Lattice gas on the square-octagon lattice, with V₁, V₂ and W

The infinite square-octagon lattice consists of the integer points (x, y) with exactly one coordinate divisible by 3, with metric R² = x² + y². Each site has an occupation n = 0 or 1, and H = Σ V nᵢnⱼ + Σ W nᵢnⱼnₖ, counting each pair once, with couplings labelled by symmetry class. W acts on every image of the triangle (1,0), (2,0), (0,1) (2 per site).

class | R² | example | pairs per site
1 | 1 | (1,0) to (2,0) | 1/2
2 | 2 | (1,0) to (0,1) | 1

Bound the least energy per site E₀ at each density θ from 0 to 1, for (V₁, V₂, W) = (3, 2, 1), (4, −1, 2), (−12, 5, 5), (3, 1, −1) and (3, −1, 1).

With spatial averages θ = ⟨n⟩, P = ⟨nᵢnⱼ⟩ and T = ⟨nᵢnⱼnₖ⟩, the energy per site is E = (1/2)V₁P₁ + V₂P₂ + 2WT. An inequality that holds in every state of a small cluster can be averaged over all the cluster's symmetry images. That makes it a linear constraint on these moments in any configuration, periodic or not. Below, a, b, c, … are the values on a cluster's sites, in order, and brackets give the classes of their pairs. Coexisting domains of two structures attain the chord between their points (θ, E). Kanamori's method proves a chord to be E₀ by writing E minus the chord as a sum of nonnegative terms.

For (3, 2, 1), E = (3/2)P₁ + 2P₂ + 2T. A search of periodic cells suggests these structures, with moments (θ, P₁, P₂, T):
I: the empty lattice; (0, 0, 0, 0); E = 0
II: particles only where 3x + y ≡ 0, 1, 5 mod 6 (8-site cell); (1/2, 0, 0, 0); E = 0
III: vacancies only where 2x + 3y ≡ 0, 2 mod 6 (8-site cell); (5/8, 1/4, 1/4, 0); E = 7/8
IV: vacancies only where y ≡ 1 mod 3 (4-site cell); (3/4, 1/2, 1/2, 1/4); E = 9/4
V: the full lattice; (1, 1, 1, 1); E = 11/2

Chord I–II is exact, as E = (3/2)P₁ + 2P₂ + 2T ≥ 0.
On the pair a (1,0), b (0,1) [in class 2], L₁ = ⟨(1−a)(1−b)⟩ = 1 − 2θ + P₂ ≥ 0.
On (1,0), (2,0) [in class 1], L₂ = ⟨(1−a)(1−b)⟩ = 1 − 2θ + P₁ ≥ 0.
Chord II–III is exact, as E − (7θ − 7/2) = 2L₁ + (3/2)L₂ + 2T ≥ 0.
On the 6-site cluster a (1,0), b (2,0), c (0,1), d (3,1), e (0,2), f (1,3), add these lines, whose means follow the arrows:
  −(b + e) → −2θ
  −(ab + ce) → −2P₁
  −ac → −P₂
  be − df → 0, in a further class 5, with R² = 8
  abc + abd + ace + cef → 4T
Over 2⁶ states the least sum is −2, so L₃ = 2 − 2θ − 2P₁ − P₂ + 4T ≥ 0.
Chord III–IV is exact, as E − (11θ − 6) = (5/2)L₁ + (5/2)L₂ + (1/2)L₃ ≥ 0.
On (1,0), (2,0), (0,1) [ab in class 1; ac in 2; abc in T], L₄ = ⟨a(1−b)(1−c)⟩ = θ − P₁ − P₂ + T ≥ 0.
Chord IV–V is exact, as E − (13θ − 15/2) = 4L₁ + (7/2)L₂ + 2L₄ ≥ 0.

So at chemical potential μ the ground state has θ = 1/2 for 0 < μ < 7, θ = 5/8 for 7 < μ < 11 and θ = 3/4 for 11 < μ < 13. A linear program at fixed θ also bounds E₀, starting from the range that the one-site moment leaves each term alone (Fréchet's inequalities). At the θ of II, III and IV these already give E₀ ≥ 0, 7/8 and 9/4, which they attain. The L add nothing there.

For (4, −1, 2), E = 2P₁ − P₂ + 4T. The candidates are:
I: θ = 0, E = 0
VI: particles only where x + y ≡ 0 mod 2 (8-site cell); (1/2, 0, 1/2, 0); E = −1/2
III: θ = 5/8, E = 1/4
IV: θ = 3/4, E = 3/2
V: θ = 1, E = 5

Chord I–VI is exact, as E + θ = L₄ + 3P₁ + 3T ≥ 0.
On the sites of L₃, add:
  d + f − 3(b + e) → −4θ
  −3(ab + ce) → −6P₁
  −(bd + ef) − 6ac → −8P₂
  ad + cf − (ae + bc) → 0, in a further class 4, with R² = 5
  4be − 4df → 0, in class 5
  7(abc + ace) + 3(abd + cef) → 20T
Over 2⁶ states the least sum is −6, so L₅ = 3 − 2θ − 3P₁ − 4P₂ + 10T ≥ 0.
Chord VI–III is exact, as E − (6θ − 7/2) = (11/4)L₂ + (1/4)L₅ + (3/2)T ≥ 0.
Chord III–IV is exact, as E − (10θ − 6) = 4L₂ + L₃ ≥ 0.
Chord IV–V is exact, as E − (14θ − 9) = 3L₁ + 6L₂ + 4L₄ ≥ 0.
So θ = 1/2 for −1 < μ < 6, θ = 5/8 for 6 < μ < 10 and θ = 3/4 for 10 < μ < 14.

For (−12, 5, 5), E = −6P₁ + 5P₂ + 10T. The candidates are:
I: θ = 0, E = 0
VII: particles only where x ≡ 0 mod 3 (4-site cell); (1/2, 1/2, 0, 0); E = −3
IV: θ = 3/4, E = 2
V: θ = 1, E = 9

Chord I–VII is exact, as E + 6θ = 6L₄ + 11P₂ + 4T ≥ 0.
Chord VII–IV is exact, as E − (20θ − 13) = 9L₁ + 2L₃ + 2L₄ ≥ 0.
Chord IV–V is exact, as E − (28θ − 19) = 15L₁ + 4L₂ + 10L₄ ≥ 0.
So θ = 1/2 for −6 < μ < 20 and θ = 3/4 for 20 < μ < 28.

For (3, 1, −1), E = (3/2)P₁ + P₂ − 2T. The candidates are:
I: θ = 0, E = 0
II: θ = 1/2, E = 0
V: θ = 1, E = 1/2

On (1,0), (2,0), (0,1) [ac in class 2; abc in T], L₆ = ⟨ac(1−b)⟩ = P₂ − T ≥ 0.
On (1,0), (2,0), (0,1) [ab in class 1; abc in T], L₇ = ⟨ab(1−c)⟩ = P₁ − T ≥ 0.
Chord I–II is exact, as E = L₆ + L₇ + (1/2)P₁ ≥ 0.
Chord II–V is exact, as E − (θ − 1/2) = (1/2)L₁ + (1/2)L₆ + (3/2)L₇ ≥ 0.
So θ = 1/2 for 0 < μ < 1. At θ = 1/2 the linear program's bound, with Fréchet's inequalities always kept, drops from 0 to −1/4 without L₆ and −1/2 without L₇. No other single L matters there.

For (3, −1, 1), E = (3/2)P₁ − P₂ + 2T. The candidates are:
I: θ = 0, E = 0
VI: θ = 1/2, E = −1/2
IV: θ = 3/4, E = 3/4
V: θ = 1, E = 5/2

Chord I–VI is exact, as E + θ = L₄ + (5/2)P₁ + T ≥ 0.
On a (1,0), b (2,0), c (0,1), d (3,1), e (0,2), f (3,2), g (1,3), k (2,3), add:
  −(ab + ce + df + gk) → −4P₁
  −(ac + bd + eg + fk) → −4P₂
  abc + abd + ace + bdf + ceg + dfk + egk + fgk → 8T
Over 2⁸ states the least sum is −2, so L₈ = 1 − 2P₁ − 2P₂ + 4T ≥ 0.
Chord VI–IV is exact, as E − (5θ − 3) = (5/2)L₂ + (1/2)L₈ ≥ 0.
Chord IV–V is exact, as E − (7θ − 9/2) = L₁ + (7/2)L₂ + 2L₄ ≥ 0.
So θ = 1/2 for −1 < μ < 5 and θ = 3/4 for 5 < μ < 7.

The searches whose results were kept took 0.4 s.